Bounds on an excitation energy: 7 electrons in 6 orbitals of H₃C···F···CH₂OH with F 2.53 Å from C2 and 1.43 Å from C6

The reacting complex H₃C···F···CH₂OH, with F 2.53 Å from C2 and 1.43 Å from C6, in a straight line. Bond lengths in Å: C2–H3 1.08. We keep 7 electrons in 6 localized ROHF/cc-pVDZ orbitals of the doublet, and freeze the other 28. Filled in the mean field: 1 = σ(F–C6), 2 = σ(C2–H3), 3 = p(F). Half filled: 4 = sp(C2). Empty: 5 = σ*(F–C6), 6 = σ*(C2–H3).
H = Σ h_pq E_pq + ½ Σ (pq|rs) (E_pq E_rs − δ_qr E_ps), where E_pq = a†_p↑ a_q↑ + a†_p↓ a_q↓. It is defined by these rounded integrals, in millihartree, with h_pq = h_qp and (pq|rs) = (qp|rs) = (rs|pq). Any others are small, and are set to zero.
h11 = −3845, h22 = −2490, h33 = −3511, h44 = −2168, h55 = −2280, h66 = −1595, h12 = −2, h13 = −4, h14 = −18, h15 = −585, h16 = 7, h23 = −1, h24 = −85, h25 = −9, h26 = −151, h34 = 1, h35 = 20, h36 = −12, h45 = −12, h46 = −27, h56 = −2
(11|11) = 889, (11|22) = 163, (11|33) = 732, (11|44) = 205, (11|55) = 674, (11|66) = 161, (22|22) = 696, (22|33) = 184, (22|44) = 464, (22|55) = 148, (22|66) = 631, (33|33) = 880, (33|44) = 236, (33|55) = 545, (33|66) = 182, (44|44) = 591, (44|55) = 183, (44|66) = 465, (55|55) = 632, (55|66) = 147, (66|66) = 626
(13|13) = 63, (14|14) = 3, (15|15) = 177, (24|24) = 37, (26|26) = 148, (35|35) = 22, (45|45) = 4, (46|46) = 31
(11|12) = 4, (11|13) = 2, (11|14) = 28, (11|15) = 146, (11|16) = −2, (11|24) = 13, (11|26) = 12, (11|35) = −6, (11|36) = 5, (11|45) = −14, (11|56) = −2, (22|14) = −12, (22|15) = 19, (22|23) = 2, (22|24) = −9, (22|25) = 3, (22|26) = 3, (22|45) = 23, (22|46) = 28, (33|12) = 2, (33|14) = 15, (33|15) = 200, (33|16) = −2, (33|24) = 16, (33|26) = 15, (33|35) = −8, (33|36) = 6, (33|45) = −3, (33|46) = −2, (44|12) = −3, (44|14) = −19, (44|15) = 30, (44|24) = 35, (44|25) = 4, (44|26) = 103, (44|45) = 29, (44|46) = −5, (55|12) = 3, (55|14) = 24, (55|15) = 17, (55|24) = 11, (55|26) = 11, (55|35) = −3, (55|36) = 3, (55|45) = −20, (66|14) = −12, (66|15) = 18, (66|23) = 2, (66|24) = −12, (66|25) = 3, (66|26) = −3, (66|36) = −2, (66|45) = 24, (66|46) = 17
(13|34) = −2, (13|35) = 29, (14|24) = −2, (14|26) = −3, (14|45) = −2, (15|24) = 3, (15|26) = 3, (15|35) = −4, (15|36) = 2, (15|45) = 11, (24|25) = 3, (24|26) = 22, (24|45) = 2, (24|46) = 19, (24|56) = 2, (25|46) = 2, (26|45) = 8, (26|46) = −19, (46|56) = 2

How far is the second doublet level above the first, and what is that state made of? Answer with proved bounds. The answer is for this Hamiltonian, not the real molecule. The exact low levels and their states were computed first, by diagonalization. No proof relies on them, but they were used to pose the problem, and help to choose where to start, which bounds to try or keep and when to stop. A ket such as |22udu0⟩ is the normalized, spin-adapted configuration with those occupations n1, n2, …, where u and d are single electrons that raise and lower the running spin by ½ (Condon–Shortley phases, creators in orbital order). Numbers are shown rounded, so 0.00 need not be exactly zero, and bounds are rounded outwards. Any number whose inputs aren't all shown comes from unrounded values, and a list of the lowest or largest may stop within a tie.

Setting up
E₁ ≤ E₂ ≤ … are the levels of H on the 210 doublet configurations of 7 electrons.
Measure energies from ⟨222u00|H|222u00⟩ = −13435. The mean field of |222u00⟩, F_pq = h_pq + Σ_r n_r [(pq|rr) − ½(pr|rq)], has F11 = −1025.5, F22 = −654.5, F33 = −626, F44 = −102.5, F55 = 436, F66 = 654.5, F14 = 8.5, F24 = −18.5 and F45 = 11.5, with the rest at most 6 in size.
The lowest diagonal energies:
  |222u00⟩ at 0
  ⟨2u2200|H|2u2200⟩ = F44 − F22 + ½(44|44) − (22|44) + ½(24|24) = −102.5 + 654.5 + ½·591 − 464 + ½·37 = 402 (σ(C2–H3) → sp(C2))
  ⟨22udu0|H|22udu0⟩ = F55 − F33 − (33|55) + ½(35|35) = 436 + 626 − 545 + ½·22 = 528 (p(F) → σ*(F–C6))

A lower bound on E₃
Onsager's argument, a short sum of squares and the bootstrap with a penalty were tried first, without success. Bounds on E₃, E₄, E₅ and E₆ were sought with four model spaces from a greedy search, and the one below was picked for a wide gap, favouring fewer states to follow. Gershgorin's theorem, with positive weights w, comes from a square (w_g c_f ± w_f c_g)² in the amplitudes of each two coupled configurations. Outside a chosen model space, it puts H above the diagonal matrix G_f = H_ff − R_f/w_f, with R_f = Σ |H_fg| w_g over the others outside. If the model space has m configurations, then by min-max level m + 1 is at least the lowest row G_f.
Take |222u00⟩ and |2u2200⟩ as the model space. Equal weights give:
  |22udu0⟩: 528 − (148 to |20udu2⟩ + 132 to |u2ud20⟩ + 107 to |u2du20⟩ + 247 to 45 others) = −106
  |22uud0⟩: 554 − (182 to |u2du20⟩ + 148 to |20uud2⟩ + 74 to |u2ud20⟩ + 306 to 49 others) = −156
  |22u200⟩: 583 − (177 to |02u220⟩ + 170.2 to |u2u2d0⟩ + 148 to |20u202⟩ + 504 to 28 others) = −416.2
The other 205 rows are at least 69. So E₃ ≥ −417. No weights can lift every row above a configuration's second-order energy, the lowest root of t = H_ff − Σ H_fg²/(H_gg − t), since each neighbour g needs w_g ≥ |H_fg| w_f/(H_gg − t). The lowest root, for |22u200⟩, is t = 583 − 170²/(1770.5 − t) − 36²/(554 − t) − 139²/(1697.5 − t) − … = 480. The true limit for weights is 413 (computed), the lowest level outside the model space if every coupling is made negative. To reach a target t, start at w = 1 and keep raising each weight to the first whole number above R_f/(H_ff − t).
Take the target t = 405, which bisection finds to be the highest multiple of 5 that weights of up to 200 reach. 14 rows fall short, the worst needing 634/123 = 5.2 for |22udu0⟩, 710/149 = 4.8 for |22uud0⟩ and 999/178 = 5.6 for |22u200⟩. The weights settle at 86 for |22u200⟩; 74 for |22uud0⟩; 73 for |22udu0⟩; 18 for |u2du20⟩ and |u2u2d0⟩; 15 for |u2ud20⟩ and |u2d2u0⟩; 2 to 14 for 60 more; 1 elsewhere. For example:
  |22uud0⟩: 554 − (182·18 to |u2du20⟩ + 35.5·86 to |22u200⟩ + 4659 to 50 others)/74 = 405.5
  |22u200⟩: 583 − (170·18 to |u2u2d0⟩ + 35.5·74 to |22uud0⟩ + 9458 to 29 others)/86 = 407
So E₃ ≥ 405.

Trial states for E₁ and E₂
The eigenvalues θ₁ ≤ θ₂ ≤ … of H in a trial space of selected configurations (Ritz values) bound the levels from above. Their unit vectors φ_k, with the largest coefficient positive, have residuals r_k = (H − θ_k)φ_k outside that space. Select |222u00⟩ and |2u2200⟩, and follow two states. Their matrix's lower triangle:
  |222u00⟩: 0
  |2u2200⟩: 1, 402
Then θ = (0.0, 402.0) and |r|² = (55500, 43900). Here φ₁ = 1.00|222u00⟩ + …; φ₂ = 1.00|2u2200⟩ + …. Lehmann's bound is Temple's for m states at once. If level m + 1 is at least β > θ_m, then levels 1 to m are at least the eigenvalues, in order, of the matrix L_kl = θ_k δ_kl − r_k·r_l/√((β − θ_k)(β − θ_l)). With β = 405, L11 = 0.0 − 55500/405 = −137, L22 = 402.0025 − 43940/2.9975 = −14260 and L12 = −2200/√(405·2.9975) = −63. Its eigenvalues give E₁ ≥ −14300 and E₂ ≥ −137. From here, aim for a window of at most 10 on E₂ − E₁.
Large residuals:
  |2u2d0u⟩: H_ff = 807.5, r₁ = 20, r₂ = 1.00·37 + 0.0025·21 = 37
  |2u2002⟩: H_ff = 1420, r₁ = 19, r₂ = 1.00·31 + 0.0025·19 = 31
  |20220u⟩: H_ff = 1297, r₁ = −22, r₂ = 1.00·90 − 0.0025·22 = 90
  |022u20⟩: H_ff = 2102, r₁ = 1.00·177 = 177, r₂ = 0.44
  |0u2220⟩: H_ff = 2489, r₁ = −0.44, r₂ = 1.00·177 = 177
This step's goal is to bring the window on E₁ below 4.6. Steps of up to four configurations were tried, but the best of each size falls short of that, so settle for a smaller one. Add |20220u⟩ and |0u2220⟩, the best two of these for the windows on E₁ and E₂. Then θ = (−0.4, 378.4) and |r|² = (55100, 5720). With β = 405, L11 = −0.39 − 55100/405.4 = −136.3, L22 = 378.37 − 5720/26.63 = 164 and L12 = −4040/√(405.4·26.63) = −39. Its eigenvalues give E₁ ≥ −142 and E₂ ≥ 168.
Large residuals:
  |22200u⟩: H_ff = 603, r₁ = 3.8, r₂ = −22
  |2u2d0u⟩: H_ff = 807.5, r₁ = 20, r₂ = 36
  |2u2002⟩: H_ff = 1420, r₁ = 18, r₂ = 33
  |2u0220⟩: H_ff = 1864, r₁ = −0.12, r₂ = 17
  |202u02⟩: H_ff = 1712, r₁ = 148, r₂ = 18
  |uu22d0⟩: H_ff = 1447.5, r₁ = 3.8, r₂ = −27
  |022u20⟩: H_ff = 2102, r₁ = 177, r₂ = 1.0
  |00222u⟩: H_ff = 3386, r₁ = 3.1, r₂ = −24
This step's goal is to bring the window on E₂ below 4.6. Steps of up to six configurations were tried, but the best of each size falls short of that. Add all but |22200u⟩ and |2u0220⟩, the best six of these for the windows on E₁ and E₂. Then θ = (−28.6, 373.1) and |r|² = (2070, 2130). With β = 405, L11 = −28.6 − 2070/434 = −33.4, L22 = 373.1 − 2130/31.9 = 306 and L12 = −333/√(434·31.9) = −2.8. Its eigenvalues give E₁ ≥ −33.5 and E₂ ≥ 306. Choosing by |r₂| gives θ = (−14.1, 371.1), |r|² = (32500, 1910), E₁ ≥ −91.6, E₂ ≥ 314.9.
The largest |r| are 27 on |002u22⟩, 21 on |22200u⟩ and 18 on |0u2d2u⟩. Totals above each cut:
  above 10: 11 configurations, gain 1.1, 3.0, share 86%, 81%
  above 5: 17 configurations, gain 1.2, 3.2, share 93%, 94%
  above 3: 24 configurations, gain 1.2, 3.2, share 96%, 97%
  above 2: 37 configurations, gain 1.2, 3.3, share 99%, 99%
Here the gains are second-order estimates, and the shares are parts of |r|², for each state in turn. This step's goal is to bring the window on E₂ below 4.7. Of the cuts on |r| that were tried (20, 10, 5 and 3), take the highest that meets the goal. Add all above 5, and then any whose new residuals are above it, which takes the trial space from 10 to 30 configurations. Then θ = (−29.800, 369.748) and |r|² = (167, 139). With β = 405, L11 = −29.7998 − 167.4/434.8 = −30.1848, L22 = 369.74802 − 139/35.3 = 365.81 and L12 = −13.3/√(434.8·35.3) = −0.11. Its eigenvalues give E₁ ≥ −30.185 and E₂ ≥ 365.81.

Result
E₂ lies in [365.81, 369.749] and E₁ lies in [−30.185, −29.799]. So the excitation energy, E₂ − E₁, is between 365.81 + 29.799 = 395.609 and 369.749 + 30.185 = 399.934, or in [10.76, 10.89] eV. Diagonalization gives E₂ − E₁ = 399.5 (computed).

The state of E₂
Here φ₁ = 0.99|222u00⟩ − 0.09|202u02⟩ − 0.08|022u20⟩ − 0.03|2u2d0u⟩ + …; φ₂ = 0.98|2u2200⟩ − 0.10|20220u⟩ + 0.10|22200u⟩ − 0.08|0u2220⟩ + …. As E₁ ≤ −29.799 and E₃ ≥ 405, every other level is at least 35.2 from θ₂. The part of φ₂ on those levels is then at most |r| over that distance, so φ₂ is within arcsin(11.8/35.25) = 0.35 radians of the true state. Angles obey the triangle inequality, so in the true state these configurations have the weights:
  |2u2200⟩: cos²(arccos 0.981 ± 0.35), in [0.73, 1.00]

A second case: 6 electrons in a singlet, with the same Hamiltonian

How far is the second singlet level above the first, and what is that state made of? Answer with proved bounds. Again the exact levels and states were used to pose the problem, and help to choose where to start, which bounds to try or keep and when to stop.

Setting up
E₁ ≤ E₂ ≤ … are the levels of H on the 175 singlet configurations of 6 electrons.
Measure energies from ⟨222000|H|222000⟩ = 2h11 + 2h22 + 2h33 + (11|11) + (22|22) + (33|33) + 4(11|22) + 4(11|33) + 4(22|33) − 2(13|13) = −2·3845 − 2·2490 − 2·3511 + 889 + 696 + 880 + 4·163 + 4·732 + 4·184 − 2·63 = −13037. The mean field of |222000⟩ has F11 = −1229, F22 = −1100, F33 = −862, F44 = −398, F55 = 255, F66 = 205, F14 = 18, F15 = −30, F24 = −36 and F26 = −94, with the rest at most 6 in size.
The lowest diagonal energies:
  |222000⟩ at 0
  ⟨22ud00|H|22ud00⟩ = F44 − F33 − (33|44) = −398 + 862 − 236 = 228 (p(F) → sp(C2))
  ⟨2u2d00|H|2u2d00⟩ = F44 − F22 − (22|44) + 2(24|24) = −398 + 1100 − 464 + 2·37 = 312 (σ(C2–H3) → sp(C2))

A lower bound on E₃
A short sum of squares and the bootstrap with a penalty were tried first, but gave no gap wide enough to keep. Bounds on E₃, E₄, E₅ and E₆ were sought with four model spaces from a greedy search, and the one below was picked for a wide gap, favouring fewer states to follow.
Take |222000⟩ and |22ud00⟩ as the model space. Equal weights give:
  |2u2d00⟩: 312 − (177 to |0u2d20⟩ + 27 to |202002⟩ + 25 to |202u0d⟩ + 197 to 28 others) = −114
  |2ud200⟩: 578 − (229 to |uud2d0⟩ + 177 to |0ud220⟩ + 91 to |udu2d0⟩ + 295 to 30 others) = −214
  |22u0d0⟩: 616 − (242 to |u2d020⟩ + 148 to |20u0d2⟩ + 120 to |2uu0dd⟩ + 361 to 34 others) = −255
The other 170 rows are at least −94. So E₃ ≥ −255. The lowest root, for |2u2d00⟩, is t = 312 − 177²/(2444 − t) − 25²/(1194 − t) − 19²/(970 − t) − … = 293. The true limit for weights is 290 (computed).
Take the target t = 280, which bisection finds to be the highest multiple of 10 that weights of up to 40 reach. Nine rows fall short, the worst needing 426/32 = 13 for |2u2d00⟩, 792/298 = 2.7 for |2ud200⟩ and 871/336 = 2.6 for |22u0d0⟩. The weights settle at 31 for |2u2d00⟩; 5 for |22u0d0⟩; 4 for |2ud200⟩; 3 for |u22d00⟩, |2u200d⟩ and |0u2d20⟩; 2 for 19 more; 1 elsewhere. For example:
  |2u2d00⟩: 312 − (177·3 to |0u2d20⟩ + 19·3 to |2u200d⟩ + 391 to 29 others)/31 = 280
  |22u0d0⟩: 616 − (242·2 to |u2d020⟩ + 120·2 to |2uu0dd⟩ + 692 to 35 others)/5 = 333
So E₃ ≥ 280.

Trial states for E₁ and E₂
Select |222000⟩ and |22ud00⟩, and follow two states. Their matrix's lower triangle:
  |222000⟩: 0
  |22ud00⟩: 1.4, 228
Then θ = (0.0, 228.0) and |r|² = (79100, 126000). Here φ₁ = 1.00|222000⟩ − 0.01|22ud00⟩; φ₂ = 1.00|22ud00⟩ + 0.01|222000⟩. With β = 280, L11 = 0.0 − 79060/280 = −282.4, L22 = 228.01 − 125600/52.0 = −2187 and L12 = 221/√(280·52.0) = 1.8. Its eigenvalues give E₁ ≥ −2190 and E₂ ≥ −283. From here, aim for a window of at most 10 on E₂ − E₁.
Large residuals:
  |202002⟩: H_ff = 1704, r₁ = 1.00·148 = 148, r₂ = 0.92
  |20ud02⟩: H_ff = 1944, r₁ = −0.92, r₂ = 1.00·148 = 148
  |u2udd0⟩: H_ff = 1439, r₁ = 1.3, r₂ = −1.00·207 = −207
  |u2dud0⟩: H_ff = 1371, r₁ = −1.0, r₂ = 1.00·163 = 163
  |022020⟩: H_ff = 2147, r₁ = 1.00·177 = 177, r₂ = 1.1
  |02ud20⟩: H_ff = 2663, r₁ = −1.1, r₂ = 1.00·177 = 177
This step's goal is to bring the window on E₁ below 4.6. Steps of up to six configurations were tried, but the best of each size falls short of that, so settle for a smaller one. Add all but |202002⟩ and |02ud20⟩, the best four of these for the windows on E₁ and E₂. Then θ = (−14.5, 165.2) and |r|² = (46200, 13800). With β = 280, L11 = −14.5 − 46200/294.5 = −171, L22 = 165.2 − 13800/115 = 45 and L12 = −283/√(294.5·115) = −1.5. Its eigenvalues give E₁ ≥ −172 and E₂ ≥ 45. Choosing by |r₂| gives θ = (0.0, 161.6), |r|² = (79100, 5340), E₁ ≥ −283, E₂ ≥ 116.
Large residuals:
  |2u2d00⟩: H_ff = 312, r₁ = −51, r₂ = −1.4
  |2u200d⟩: H_ff = 970, r₁ = −132, r₂ = −1.0
  |2uud0d⟩: H_ff = 1151.5, r₁ = 0.22, r₂ = −28
  |202002⟩: H_ff = 1704, r₁ = 148, r₂ = 1.0
  |u0udd2⟩: H_ff = 3157, r₁ = −0.27, r₂ = 39
  |u0dud2⟩: H_ff = 3089, r₁ = 0.21, r₂ = −31
  |02ud20⟩: H_ff = 2663, r₁ = −0.90, r₂ = 92
This step's goal is to bring the window on E₁ below 4.6. Steps of up to six configurations were tried, but the best of each size falls short of that, so settle for a smaller one. Add all but |2u2d00⟩ and |2uud0d⟩, the best five of these for the windows on E₁ and E₂. Then θ = (−41.5, 160.8) and |r|² = (7450, 2860). With β = 280, L11 = −41.5 − 7446/321.5 = −64.66, L22 = 160.81 − 2865/119.2 = 136.77 and L12 = −70.4/√(321.5·119.2) = −0.36. Its eigenvalues give E₁ ≥ −64.7 and E₂ ≥ 136.7.
The largest |r| are 46 on |2u2d00⟩, 37 on |202200⟩ and 32 on |0u202d⟩. Totals above each cut:
  above 20: 10 configurations, gain 9.6, 1.5, share 92%, 64%
  above 10: 15 configurations, gain 9.8, 2.3, share 96%, 86%
  above 5: 22 configurations, gain 9.9, 2.6, share 98%, 96%
  above 3: 31 configurations, gain 9.9, 2.6, share 99.1%, 97%
This step's goal is to bring the window on E₂ below 4.6. Of the cuts on |r| that were tried (30, 20, 10 and 5), take the highest that meets the goal. Add all above 5, and then any whose new residuals are above it, which takes the trial space from 11 to 49 configurations. Then θ = (−51.988, 157.929) and |r|² = (130, 152). With β = 280, L11 = −51.988 − 129.8/332 = −52.379, L22 = 157.9292 − 151.7/122 = 156.686 and L12 = −24.0/√(332·122) = −0.12. Its eigenvalues give E₁ ≥ −52.380 and E₂ ≥ 156.68.

Result
E₂ lies in [156.68, 157.93] and E₁ lies in [−52.38, −51.988]. So the excitation energy, E₂ − E₁, is between 156.68 + 51.988 = 208.668 and 157.93 + 52.38 = 210.31, or in [5.678, 5.723] eV. Diagonalization gives E₂ − E₁ = 209.88 (computed).

The state of E₂
Here φ₁ = 0.98|222000⟩ + 0.13|2u2d00⟩ + 0.12|2u200d⟩ − 0.08|022020⟩ + …; φ₂ = 0.98|22ud00⟩ + 0.14|u2udd0⟩ − 0.11|u2dud0⟩ − 0.08|20ud02⟩ + …. As E₁ ≤ −51.988 and E₃ ≥ 280, every other level is at least 122 from θ₂. The part of φ₂ on those levels is then at most |r| over that distance, so φ₂ is within arcsin(12.3/122) = 0.11 radians of the true state. Angles obey the triangle inequality, so in the true state these configurations have the weights:
  |22ud00⟩: cos²(arccos 0.9779 ± 0.11), in [0.90, 0.99]